The mean radius and mean inverse square radius of a valence electron in Hellmann's pseudopotential, for l = 3

One particle moves in the 3D continuum with H = −½∇² + V, where V = −1/r + exp(−r/2)/r. Its lowest state with angular momentum l = 3 is ψ, with energy E₀. Enclose the mean radius ⟨r⟩ and the mean inverse square radius ⟨1/r²⟩, using trial functions that are r³ exp(−κr) times a polynomial of n terms. Bounds are rounded outwards. Widths are taken from the printed bounds; other table entries, intermediate steps and diagnostics use unrounded values.

The bound τ is rounded up, except where it multiplies another number. The table's energies E and the margin after “within” are rounded up too.

The core term is positive, so V ≥ −1/r, and the second l = 3 level is at least that Coulomb problem's, β = −1/50.

Take the radial trial function φ = g = r³ exp(−r/4). Averages over the density g²r² are [rᵏ exp(−μr)] = (1/20643840)(k + 8)!/(1/2 + μ)^(k + 9). Hφ = hg, with h = −1/32 + exp(−r/2)/r. So E = [h] = −1/32 + 1/4096 = −127/4096 ≈ −0.031006, and [h²] = 1/1024 − 1/65536 + 1/489888 ≈ 0.000963345, which before rounding leaves the variance σ² ≈ 1.9817×10⁻⁶. By Temple and Eckart, φ's angle to ψ has tan θ ≤ τ = σ/(β − E) = 0.0014077/0.011006 ≈ 0.12791.

A small angle alone does not bound an unbounded A. But expanding ⟨ψ|A|φ⟩ about either state shows that their means differ by at most τ(Δ + Δ_ψ), where Δ and Δ_ψ are the standard deviations of A in φ and ψ. For A = r, φ has ⟨A⟩ = 18 and ⟨A²⟩ = 360, so Δ = 6.000. The gap limits ψ's spread: Aψ's excited part has the energy ½⟨A′²⟩, so Δ_ψ² ≤ ⟨A′²⟩/(2(β − E)) ≤ 6.741². So ⟨A⟩ ≤ 18.00 + 0.1279×(6.000 + 6.741) ≈ 19.63. From below, A ≥ 0 is enough (Weinhold): ⟨A⟩ ≥ ⟨ψ|A|φ⟩²/18.00 ≥ (18.00 − 0.1279×6.000)²/(18.00(1 + τ²)) ≈ 16.23.

For A = 1/r², Hardy's inequality for l = 3 gives A ≤ 8T/49. For l = 3, the kinetic energy T obeys T/2 − 1/r ≥ −1/16, so T ≤ 2(H + 1/16). The error δ = φ − ψ cos θ has ‖δ‖² ≤ τ²/(1 + τ²) = 0.0161 and, by Temple, ⟨δ|H − E₀|δ⟩ = E − E₀ ≤ σ²/(β − E) = 0.0001801. So ⟨δ|T|δ⟩ ≤ 2(0.000180 + 0.0161×0.03149) ≈ 0.00138. In φ, ⟨A⟩ = 1/224 ≈ 0.004464, and since √⟨A⟩ is a norm, cos θ √⟨A⟩ in ψ is within 0.0150 of 0.06682. That gives [0.00268, 0.00680].

Each row takes the round κ with the least τ, in a range set by a numerical estimate of ⟨r⟩, with round coefficients up to n = 2 and Ritz vectors beyond, all evaluated in exact rationals. The times leave out the search:
n | κ | ms | E | σ | τ | ⟨r⟩ in φ | in ψ | ⟨1/r²⟩ in φ | in ψ
1 | 1/4 | 0.5 | −0.0310058 | 0.00141 | 0.128 | 18.00 | [16.2, 19.7] | 0.004464 | [0.00268, 0.00680]
2 | 1/4 | 0.8 | −0.0309660 | 0.00112 | 0.103 | 19.08 | [17.6, 20.5] | 0.003951 | [0.00258, 0.00566]
3 | 1/5 | 2 | −0.0310202 | 0.000858 | 0.0779 | 18.27 | [17.2, 19.3] | 0.004279 | [0.00316, 0.00560]
4 | 3/10 | 3 | −0.0310243 | 0.000265 | 0.0241 | 18.26 | [17.96, 18.57] | 0.004285 | [0.00392, 0.00467]
6 | 1/3 | 6 | −0.0310245 | 1.40×10⁻⁵ | 0.00128 | 18.260 | [18.244, 18.277] | 0.004285 | [0.004265, 0.004305]
8 | 1/3 | 9 | −0.0310245 | 8.48×10⁻⁶ | 0.000770 | 18.260 | [18.250, 18.271] | 0.004285 | [0.004273, 0.004297]
12 | 3/8 | 19 | −0.0310245 | 2.01×10⁻⁶ | 0.000183 | 18.2602 | [18.2580, 18.2626] | 0.0042849 | [0.0042820, 0.0042878]

The last intervals are 0.025% and 0.14% of their middles wide. Finite differences (uncertified) give ⟨r⟩ = 18.26 and ⟨1/r²⟩ = 0.004285, and the rest of the spectrum from −0.0199, so β keeps 99% of the gap. The worked φ's true tan θ is 0.024, against 0.13. For ⟨r⟩, the true Δ_ψ is 6.01, against the last row's bound of 6.74.